The low levels of Be₂H₅¹²⁺ as a piece of the body-centred cubic lattice

Nuclei 1–7, of charges 1, 1, 1, 1, 4, 1, 4, are fixed at (0,0,1), (0,2,1), (1,1,0), (1,1,2), (1,3,0), (2,0,1) and (3,1,2), in units of 0.6/√3. An electron in ℝ³, at distances r₁, …, r₇ from them, has H = −½Δ − 1/r₁ − 1/r₂ − 1/r₃ − 1/r₄ − 4/r₅ − 1/r₆ − 4/r₇ in atomic units. Which levels lie below −8, and in what order?

Bounds are rounded outwards (lower ones down, upper ones up). Gaps come from the printed bounds.

The point group C₂ makes the sites within {2,6}, {3,4} and {5,7} equivalent. Its 2 symmetry sectors are named here by a function that belongs to each, about the centroid, (s) being the invariant one. The second level of (s) is called 2(s). One s orbital on each of the 7 sites spans 4×(s) and 3×(z), and the 21 p orbitals span 10×(s) and 11×(z).

The table gives the distances Rᵢⱼ and, from their unrounded values, the potential of the other charges Zⱼ and ⟨H⟩ (rounded up) in each nucleus's own 1s orbital.
site | to 1 | to 2 | to 3 | to 4 | to 5 | to 6 | to 7 | Σ Zⱼ/Rᵢⱼ | 1s energy
1 | 0 | 0.693 | 0.6 | 0.6 | 1.15 | 0.693 | 1.15 | 13.2 | −9.35
2 | 0.693 | 0 | 0.6 | 0.6 | 0.6 | 0.980 | 1.15 | 15.9 | −9.97
3 | 0.6 | 0.6 | 0 | 0.693 | 0.693 | 0.6 | 0.980 | 16.3 | −10.1
5 | 1.15 | 0.6 | 0.693 | 0.980 | 0 | 1.15 | 1.2 | 9.20 | −17.1

By Birman–Schwinger, the levels below −(4)²/2 are as many as the eigenvalues above 4 of Σ ZᵢPᵢₙ/n, where Zᵢ is site i's charge and Pᵢₙ projects on its shell n of Sturmians (hydrogen orbitals with exponent 4) in the inner product of −½Δ + 8. Past shell N, replacing 1/n by 0 can only lower that count, and by 1/(N+1) only raise it. The larger count is finite once 13/(N+1) < 4, from N = 3 on. Interval arithmetic gives these numbers of levels in each sector, and of states in all:
N | (s) | (z) | states | time
2 | ≥1 | ≥1 | ≥2 | 9 ms
3 | 2–6 | 2–6 | 4–12 | 20 ms
4 | 3–6 | 2–4 | 5–10 | 30 ms
6 | 5 | 3 | 8 | 0.1 s
So exactly 8 states, not counting spin, lie below −8.

Moving the exponent from 4 until a count changes encloses each level E.
level | N=4 (0.3 s) | N=6 (0.7 s) | N=9 (7.5 s) | functions | last gap/(−E)
1(s) | [−19.3, −17.2] | [−18.64, −17.99] | [−18.46, −18.23] | 1000 | 1%
2(s) | [−14.0, −11.7] | [−13.40, −12.78] | [−13.23, −13.03] | 1000 | 2%
3(s) | [−10.6, −8.1] | [−10.21, −9.72] | [−10.09, −9.95] | 1000 | 1%
4(s) | [−8.93, −7.44] | [−8.65, −8.41] | [−8.591, −8.533] | 1000 | 0.7%
5(s) | [−8.74, −6.75] | [−8.43, −8.17] | [−8.380, −8.338] | 1000 | 0.5%
1(z) | [−18.4, −14.4] | [−17.4, −16.2] | [−17.05, −16.66] | 995 | 2%
2(z) | [−11.3, −10.6] | [−11.189, −11.094] | [−11.172, −11.154] | 995 | 0.2%
3(z) | [−10.2, −7.2] | [−9.59, −9.03] | [−9.44, −9.30] | 995 | 2%
Of 15 pairs of levels in different sectors, these columns order 10, 15 and 15. N = 9 proves 1(s) < 1(z) < 2(s) < 2(z) < 3(s) < 3(z) < 4(s) < 5(s).

The first excitation, to 1(z), costs between 1.18 and 1.80.

With all lengths times 2, N = 9 gives 1(s) in [−13.3, −11.9], 1(z) in [−13.3, −11.8], 2(s) in [−8.99, −8.80], 2(z) in [−7.55, −7.34], 3(s) in [−7.21, −7.09], 3(z) in [−7.306, −7.213], 4(s) in [−6.51, −6.38] and 5(s) in [−6.20, −6.08]. So on the way 3(s) crosses 3(z).